Effective mass along ∇x from the ground state's density, in a square lattice with plane group p4gm

In the infinite continuum, H = −∇² + (∇²√ρ)/√ρ has ground state √ρ, where

ρ = 1 + 0.25 C₁ + 0.4 C₂
C₁ = cos 2x + cos 2y
C₂ = sin 3x sin 2y − sin 2x sin 3y

For small k along ∇x the lowest band is φ|k|². Bound φ = m/m*, which is also a mean-field condensate's superfluid fraction at this density.

Bounds are rounded outwards (lower ones down, upper ones up). Percentages come from the printed numbers.

For periodic u, the state √ρ exp(iκ(x + u)) has energy κ²J, where J = ⟨ρ|∇(x + u)|²⟩ is a mean over the cell. The best u is exact to order κ², so φ = min J. Subdividing the cell proves 0.27 ≤ ρ ≤ 1.95, so φ ≥ 0.27. By Cauchy–Schwarz, any conserved current also gives a lower bound. A uniform one gives φ ≥ 1/⟨1/ρ⟩ ≥ 0.82, and straight streamlines (Leggett) the mean of each line's harmonic mean, φ ≥ 0.86. At fixed x, ρ averages to 1 + 0.25 cos 2x, so the best u(x) gives the harmonic mean of that, φ ≤ 0.969.

Any u has a residual r = ∇·ρ∇(x + u), and correcting it would lower J by exactly ⟨r (−∇·ρ∇)⁻¹ r⟩. Replacing ρ there by its extremes puts the minimum between J − R/0.27 and J − R/1.95, where R = ⟨r (−∇²)⁻¹ r⟩. These 19 waves are needed, with −∇²f = tf:

wave | t | mean square
f₁ = sin 2x | 4 | 1/2
f₂ = cos 3x sin 2y | 13 | 1/4
f₃ = cos 2x sin 3y | 13 | 1/4
f₄ = sin x cos y | 2 | 1/4
f₅ = cos 2x sin y | 5 | 1/4
f₆ = cos x sin 2y | 5 | 1/4
f₇ = sin 2x cos 2y | 8 | 1/4
f₈ = sin 3y | 9 | 1/2
f₉ = sin 4x | 16 | 1/2
f₁₀ = cos 4x sin 3y | 25 | 1/4
f₁₁ = cos 3x sin 4y | 25 | 1/4
f₁₂ = sin 5x cos y | 26 | 1/4
f₁₃ = sin x cos 5y | 26 | 1/4
f₁₄ = cos 5x sin 2y | 29 | 1/4
f₁₅ = cos 2x sin 5y | 29 | 1/4
f₁₆ = sin 6x | 36 | 1/2
f₁₇ = sin 5x cos 5y | 50 | 1/4
f₁₈ = sin 6x cos 4y | 52 | 1/4
f₁₉ = sin 4x cos 6y | 52 | 1/4

∇x·∇C₁ = −2 f₁ and ∇x·∇C₂ = 3 f₂ − 2 f₃. So u = 0 has r = −0.5 f₁ + 1.2 f₂ − 0.8 f₃ and R = 0.5²×(1/2)/4 + 1.2²×(1/4)/13 + 0.8²×(1/4)/13 ≈ 0.07125, giving 0.736 ≤ φ ≤ 0.964, which gains nothing from below. Next vary u in f₁, f₂ and f₃.

−∇·(C₁∇f₁) = 4 f₇ + 4 f₉
−∇·(C₂∇f₁) = −f₆ + 4 f₁₀ − 5 f₁₄
−∇·(C₁∇f₂) = (7/2) f₆ + (17/2) f₁₁ + (19/2) f₁₄
−∇·(C₂∇f₂) = (1/4) f₄ − (13/4) f₁₂ − (13/4) f₁₃ + (9/2) f₁₆ + (25/4) f₁₇ − (13/2) f₁₈
−∇·(C₁∇f₃) = (7/2) f₅ + (9/2) f₈ + (17/2) f₁₀ + (19/2) f₁₅
−∇·(C₂∇f₃) = (1/4) f₄ − 2 f₉ + (13/4) f₁₂ − (13/4) f₁₃ − (25/4) f₁₇ + (13/2) f₁₉

With coefficients c₁, c₂ and c₃, J = 1 + 0.5 c₁ − 0.6 c₂ + 0.4 c₃ + 2 c₁² + 3.25 c₂² + 3.25 c₃². Near its minimum, u = −0.12 f₁ + 0.09 f₂ − 0.06 f₃ has J ≈ 0.9288 and
r = −0.02 f₁ + 0.03 f₂ − 0.02 f₃ − 0.003 f₄ + 0.0525 f₅ − 0.12675 f₆ + 0.12 f₇ + 0.0675 f₈ + 0.072 f₉ + 0.3195 f₁₀ − 0.19125 f₁₁ + 0.195 f₁₂ + 0.039 f₁₃ − 0.45375 f₁₄ + 0.1425 f₁₅ − 0.162 f₁₆ − 0.375 f₁₇ + 0.234 f₁₈ + 0.156 f₁₉.
Then R ≈ 0.00705 (its largest parts being 25% from f₁₄, 14% from f₁₀ and 11% from f₆), so 0.902 ≤ φ ≤ 0.926. The best u has the symmetry of ∇x·∇ρ, and all such waves up to a cutoff give:

symmetrized waves in u | J ≤ | φ ≥ | φ ≤ | width/(1 − φ) | time
11 with t ≤ 13 | 0.927 | 0.904 | 0.924 | 25% | 0.9 ms
25 with t ≤ 32 | 0.9223 | 0.9134 | 0.9211 | 9.5% | 10 ms
56 with t ≤ 72 | 0.9197 | 0.9178 | 0.9195 | 2.1% | 15 ms
124 with t ≤ 157 | 0.919025 | 0.918922 | 0.919011 | 0.11% | 7 ms
273 with t ≤ 346 | 0.9189886 | 0.9189862 | 0.9189883 | 0.0026% | 8 ms

So 1.0881531 ≤ m*/m ≤ 1.0881557. Second order in ρ − 1 gives 1 − 0.07125, which is provably too high, by about 12% of 1 − φ.

Changing the modulation gives:

ρ | second order | certified φ
1 + 0.125 C₁ + 0.2 C₂ | 0.9822 | [0.9817, 0.9818]
1 + 0.4 C₂ | 0.9600 | [0.9576, 0.9577]
1 + 0.25 C₁ | 0.9688 | [0.9676, 0.9677]